A pentagon in the magnetic field B = 2.5

The vertices are (0, 0), (3, 0), (7, 1), (6, 2) and (1, 2). Bound the lowest eigenvalue λ₁ of the continuum (−i∇ − A)², with curl A = B and hard walls.

Bounds, including that on |A|, are rounded outwards (lower ones down, upper ones up). Percentages come from the printed bounds.

The flux is 2.5×10.5/2π = 4.18 quanta. Take A = B(−0.9y + 0.9, 0.1x − 0.3).

corner | A/B | squared
(0, 0) | (0.9, −0.3) | 0.9
(3, 0) | (0.9, 0) | 0.81
(7, 1) | (0, 0.4) | 0.16
(6, 2) | (−0.9, 0.3) | 0.9
(1, 2) | (−0.9, −0.2) | 0.85

So |A| ≤ 0.949B, and by the triangle inequality no √λₙ moves faster than 0.949 per unit of B. If the bound so carried for level n exceeds Ritz value n − 1, Lehmann–Goerisch restores tight lower bounds below n. Each step thus spends at least one level. At B = 0, where Lehmann–Goerisch starts the chain from Liu's bound on a higher level, 3.0912 ≤ λ₁ ≤ 3.0913. Each row carries one bound to the next field, checks it against the Ritz value below it, and encloses λ₁ there.

at the old B | new B | carried bound | Ritz | λ₁
λ₂₁ ≥ 32.94 | 0.18 | (√32.94 − 0.17082)² ≥ 31.00 | λ₂₀ ≤ 30.45 | 3.094 to 3.095
λ₁₉ ≥ 29.82 | 0.24 | (√29.82 − 0.05694)² ≥ 29.20 | λ₁₈ ≤ 28.71 | 3.097 to 3.098
λ₁₈ ≥ 28.46 | 0.4 | (√28.46 − 0.15184)² ≥ 26.86 | λ₁₇ ≤ 26.40 | 3.107 to 3.108
λ₁₇ ≥ 26.22 | 0.42 | (√26.22 − 0.01898)² ≥ 26.02 | λ₁₆ ≤ 25.70 | 3.109 to 3.110
λ₁₆ ≥ 25.58 | 0.5 | (√25.58 − 0.07592)² ≥ 24.81 | λ₁₅ ≤ 24.50 | 3.116 to 3.117
λ₁₅ ≥ 24.37 | 0.56 | (√24.37 − 0.05694)² ≥ 23.81 | λ₁₄ ≤ 23.42 | 3.123 to 3.124
λ₁₄ ≥ 23.28 | 0.68 | (√23.28 − 0.11388)² ≥ 22.19 | λ₁₃ ≤ 22.09 | 3.138 to 3.139
λ₁₃ ≥ 21.91 | 0.82 | (√21.91 − 0.13286)² ≥ 20.68 | λ₁₂ ≤ 20.54 | 3.159 to 3.160
λ₁₂ ≥ 20.44 | 0.98 | (√20.44 − 0.15184)² ≥ 19.09 | λ₁₁ ≤ 18.98 | 3.189 to 3.190
λ₁₁ ≥ 18.91 | 1.22 | (√18.91 − 0.22776)² ≥ 16.98 | λ₁₀ ≤ 16.85 | 3.242 to 3.243
λ₁₀ ≥ 16.79 | 1.32 | (√16.79 − 0.0949)² ≥ 16.02 | λ₉ ≤ 15.89 | 3.268 to 3.269
λ₉ ≥ 15.84 | 1.56 | (√15.84 − 0.22776)² ≥ 14.07 | λ₈ ≤ 13.94 | 3.337 to 3.338
λ₈ ≥ 13.89 | 1.72 | (√13.89 − 0.15184)² ≥ 12.78 | λ₇ ≤ 12.73 | 3.389 to 3.390
λ₇ ≥ 12.65 | 1.84 | (√12.65 − 0.11388)² ≥ 11.85 | λ₆ ≤ 11.70 | 3.432 to 3.433
λ₆ ≥ 11.67 | 2.1 | (√11.67 − 0.24674)² ≥ 10.04 | λ₅ ≤ 9.919 | 3.532 to 3.533
λ₅ ≥ 9.899 | 2.46 | (√9.899 − 0.34164)² ≥ 7.865 | λ₄ ≤ 7.771 | 3.692 to 3.693
λ₄ ≥ 7.760 | 2.5 | (√7.760 − 0.03796)² ≥ 7.549 | λ₃ ≤ 6.134 | 3.71141 to 3.71149

After 17 steps with 676 quintic functions (4.1 s), 3.71141 ≤ λ₁ ≤ 3.71149, a width of 0.013% of the magnetic shift, which is about 3.71149 − 3.0912 = 0.62029. Also 4.809 ≤ λ₂ ≤ 4.810 and 6.132 ≤ λ₃ ≤ 6.134. The Landau bound λ₁ ≥ B reaches 67% of λ₁, and the diamagnetic bound, which is the field-free 3.0912, reaches 83%. Uncertified, the field-free state has the position covariance C ≈ [0.671, 0.037; 0.037, 0.126], so its shift B² det C/tr C ≈ 0.652 in the best linear gauge is 1.05 times the true one.